How strongly can an electron–hole liquid bind?

Electrons of charge −1 and mass 1 neutralize holes of charge 1 and principal masses 2, 2 and 20, in three dimensions, with Coulomb forces, in Hartree units. Both are fermions, whose numbers of flavours (spins and valleys, electrons first) are (1, 4), (4, 8), (8, 4), (8, 8) or (12, 1). We bound e, the least energy per hole over all numbers of particles.

The ratios of lower to upper bounds come from the printed numbers, and are rounded up.

Freeze one species, and let the other, with ν flavours and density ρ, move among them. By the Lieb–Thirring inequality its kinetic energy is at least K∫ρ^(5/3), with K = 0.3(6π²/(1.456ν))^(2/3)/m, where the geometric mean mass m is 1 for electrons and 4.309 for holes. Each step is rounded to the safe side.

Baxter's inequality bounds the whole Coulomb energy by −pΣ1/Dᵢ, Dᵢ being a moving particle's distance to the nearest frozen one, and p = 3. Add and subtract μ for each moving particle. Minimizing over ρ, the well (p/r − μ)₊ around each frozen particle costs at most w/√μ, with w = (π²/2)(0.6/K)^(3/2)p³. So e ≥ −μ − w/√μ.

Flavours | (1, 4) | (4, 8) | (8, 4) | (8, 8) | (12, 1)
electrons move: K | 3.547 | 1.408 | 0.8869 | 0.8869 | 0.6769
w | 9.270 | 37.07 | 74.14 | 74.14 | 111.2
best μ | 2.78 | 7.00 | 11.1 | 11.1 | 14.6
e ≥ | −8.34 | −21.1 | −33.4 | −33.4 | −43.8
holes move: K | 0.3267 | 0.2058 | 0.3267 | 0.2058 | 0.8233
w | 331.7 | 663.3 | 331.7 | 663.3 | 82.90
best μ | 30.2 | 47.9 | 30.2 | 47.9 | 12.0
e ≥ | −90.6 | −144 | −90.6 | −144 | −36.0

Thomas–Fermi theory keeps the screening. By Teller's theorem its molecules lie above their separate atoms. For an atom of charge z, any screened potential zχ(br)/r with χ(0) = 1 gives E ≥ −1.6π(0.6/K)^(3/2)z^(5/2)I/√b − z²bJ/2, with I = ∫χ^(5/2)dy/√y and J = ∫χ′²dy. The best b turns that into −cz^(7/3)/K.

χ(y) | I, a Beta function | J | c ≤
(1 − y)³, cut at 1 | B(1/2, 17/2) = 0.6169 | 9/5 | 2.329
(1 − y)⁴, cut at 1 | B(1/2, 11) = 0.5405 | 16/7 | 2.309
(1 + y)^(−5/2) | B(1/2, 23/4) = 0.7554 | 25/24 | 2.221
(1 + y)^(−9/2) | B(1/2, 43/4) = 0.5469 | 81/40 | 2.235

By the Lieb–Oxford inequality, exchange and correlation gain at most 1.64∫ρ^(4/3). A share x of the kinetic energy caps that at 1.64²/(4xK) for each moving particle. So e ≥ −a/(1 − x) − s/x, which at best is −(√a + √s)², with the atoms' a = 2.221/K and s = 0.6724/K. Finally, split H = (T₁ + θV) + (T₂ + (1 − θ)V) to use both kinetic energies. Bounds −A and −B go with the coupling's square, so e ≥ −θ²A − (1 − θ)²B, or −AB/(A + B) at best.

Flavours | (1, 4) | (4, 8) | (8, 4) | (8, 8) | (12, 1)
electrons move: a | 0.6262 | 1.578 | 2.505 | 2.505 | 3.282
s | 0.1896 | 0.4776 | 0.7582 | 0.7582 | 0.9934
e ≥ | −1.51 | −3.80 | −6.02 | −6.02 | −7.89
holes move: a | 6.799 | 10.80 | 6.799 | 10.80 | 2.698
s | 2.059 | 3.268 | 2.059 | 3.268 | 0.8168
e ≥ | −16.4 | −26.0 | −16.4 | −26.0 | −6.49
electrons' θ, by Teller | 0.92 | 0.87 | 0.73 | 0.81 | 0.45
e ≥, both, by Baxter | −7.64 | −18.5 | −24.5 | −27.2 | −19.8
e ≥, both, by Teller | −1.39 | −3.32 | −4.41 | −4.89 | −3.57

From above, distant excitons with a spherical 1s orbital and the direction-averaged reduced mass 20/27 give e ≤ −0.3703. Fermi seas at hole density n give tn^(2/3) − un^(1/3), or −u²/(4t) at best.

Flavours | (1, 4) | (4, 8) | (8, 4) | (8, 8) | (12, 1)
t, kinetic | 4.978 | 2.074 | 1.560 | 1.404 | 1.928
u, exchange | 1.456 | 1.003 | 0.9910 | 0.8826 | 1.241
e ≤, seas | −0.106 | −0.121 | −0.157 | −0.138 | −0.199
best lower/best upper | 3.76 | 8.97 | 12.0 | 13.3 | 9.65

So the matter is stable, and its binding is known to within a factor that runs from 3.76 to 13.3.